The number of promoted electrons in H₂BPH₂ from energy bounds alone

H₂BPH₂ has the twofold axis z pointing from B to P, and its two ends twisted by τ from the planar (yz) form. It has B–H = 1.20 Å, B–P = 1.79 Å, P–H′ = 1.40 Å, ∠HBP = 118°, ∠H′PB = 126° and τ = 0°. Ĥ is the Coulomb Hamiltonian of 10 electrons (14 more are frozen) in 8 orbitals: 6a₁² 2b₂² 3b₂² 7a₁² 2b₁² of Hartree–Fock (RHF) in cc-pVDZ, and the span of their 3 most occupied MP2 natural virtuals. Its rounded integrals define a finite-basis problem, not the continuum one. Energies are in mEh, with totals counted from E(RHF) = −367.713 Eh. The Fock levels are 6a₁ −678 (36% on B), 2b₂ −570 (48% on H′), 3b₂ −491 (46% on H), 7a₁ −490 (36% on B), 2b₁ −331 (82% on P), 3b₁ 203 (80% on B), 4b₂ 319 and 8a₁ 334. Percentages are uncertified weights of orbitals on sets of like atoms and, below, of vectors in excitations i → a of the RHF determinant (only the largest are listed).

ψ is the lowest of 326 ¹A₁ states (in C₂v), and A is the number of promoted electrons, the total occupation of the orbitals that RHF leaves empty. Operators are projected on these states. Enclose ⟨A⟩ in ψ from the concavity of the lowest energy of Ĥ + λA, using a sharp floor under the second level and these trial states, found anew at each λ in fixed orbitals: configuration interaction truncated by excitation rank. Bounds are rounded outwards. Widths are taken from the printed bounds; other table entries, intermediate steps and diagnostics use unrounded values.

As exceptions, the worked example's bounds on ⟨A⟩, its δ, each λ* and ratios quoted in the text come from the printed numbers. The Ritz bound U is rounded up, and Temple's L down.

The RHF value is 0. A's spectrum lies between A₋ = 0 and A₊ = 6. With ψ as a trial state, the lowest ¹A₁ level of Ĥ + λA obeys E₀(λ) ≤ E₀(0) + λ⟨A⟩. So ⟨A⟩ is enclosed by a Ritz bound U ≥ E₀(0) and Temple's L = E − σ²/(β − E) ≤ E₀(±λ), where E and σ are a trial state's mean energy and spread. β is the second level (at λ = 0, 87% 2b₁ → 3b₁) rounded down, and is proved by an untimed Cholesky factorization after lifting the lowest state. λ is in mEh.

CISDT (127 functions) has U = −35.50. At λ = 200, L = −25.882 − 26.607²/(491 + 25.882) ≈ −27.26, so ⟨A⟩ ≥ (−27.26 + 35.50)/200 ≈ 0.04. At λ = −100, L = −43.881 − 43.766²/(169 + 43.881) ≈ −52.88, so ⟨A⟩ ≤ (−35.50 + 52.88)/100 ≈ 0.18.
λ | E | σ | β | L | ⟨A⟩
−500 | −492.93 | 128 | −556 | none | –
−200 | −58.43 | 57.7 | 52 | −88.58 | ≤ 0.27
−100 | −43.88 | 43.8 | 169 | −52.88 | ≤ 0.18
−50 | −39.22 | 39.4 | 225 | −45.10 | ≤ 0.20
−20 | −36.90 | 37.2 | 258 | −41.59 | ≤ 0.31
0 | −35.51 | 35.9 | 279 | −39.60 | –
50 | −32.46 | 33.0 | 333 | −35.44 | ≥ 0.00
100 | −29.92 | 30.5 | 386 | −32.16 | ≥ 0.03
200 | −25.88 | 26.6 | 491 | −27.26 | ≥ 0.04
500 | −18.48 | 19.3 | 800 | −18.94 | ≥ 0.03
1000 | −12.55 | 13.3 | 1306 | −12.69 | ≥ 0.02

Summed over excited states, the uncertified curvature −E₀″(0) is χ = 2×0.115²/626 (53% 2b₁² → 3b₁²) + 2×0.104²/746 (42% 7a₁ 2b₁ → 3b₁ 8a₁) + 2×0.127²/897 (58% 7a₁ 2b₁ → 3b₁ 8a₁) + 2×0.147²/1101 (30% 2b₂ 7a₁ → 4b₂ 8a₁) + … ≈ 0.000293. If the uncertainty δ = U − L(0) = 4.10 and χ stayed constant, ±λ would give a width of 2δ/λ + χλ, which is least, 0.098, at λ* = √(8.20/0.000293) ≈ 170. At the two best λ, though, E − L is 1.4 and 9.0. Of the actual 0.14, rounding aside, about 63% comes from the errors of L, 30% from curvature and the rest from the error of U. Upper bounds E cannot replace L: doing so at λ = ±10 would claim [0.0656, 0.0682], and miss the true 0.0705.

For each trial space, trying round λ in a range set by λ*, the excitation gap and A's spread, and with the width in units of 0.0705, the distance from RHF's 0 to the uncertified true 0.0705:
trial | dimension | ms each | δ | λ* | best λ tried | lower | upper | width
RHF | 1 | <0.1 | 140 | 980 | 2000, −100 | A₋ | 2.4 | 34
CISD | 43 | 0.5 | 5.7 | 200 | 200, −100 | 0.03 | 0.21 | 2.6
CISDT | 127 | 1 | 4.1 | 170 | 200, −100 | 0.04 | 0.18 | 2.0
CISDTQ | 249 | 5 | 0.080 | 23 | ±20 | 0.064 | 0.079 | 0.21
CISDTQ5 | 308 | 7 | 0.019 | 11 | ±10 | 0.0672 | 0.0741 | 0.098

From CISDT to CISDTQ5, δ shrinks 220-fold and the width 20-fold. Every other configuration has A ≥ 1, so the RHF determinant has a weight of at least 0.9259 in ψ. The largest changes of occupation from RHF are 7a₁ −0.015, 2b₁ −0.041, 3b₁ +0.032, 4b₂ +0.012 and 8a₁ +0.027 (uncertified).

Varying B–H, with new orbitals, CISDTQ5 gives:
B–H | RHF value | β − U | δ | λ | lower | upper
1.00 Å | 0 | 317 | 0.020 | ±10 | 0.0676 | 0.0746
1.20 Å | 0 | 315 | 0.019 | ±10 | 0.0672 | 0.0741
1.40 Å | 0 | 314 | 0.026 | ±10 | 0.0680 | 0.0764
1.90 Å | 0 | 302 | 0.37 | ±20 | 0.203 | 0.269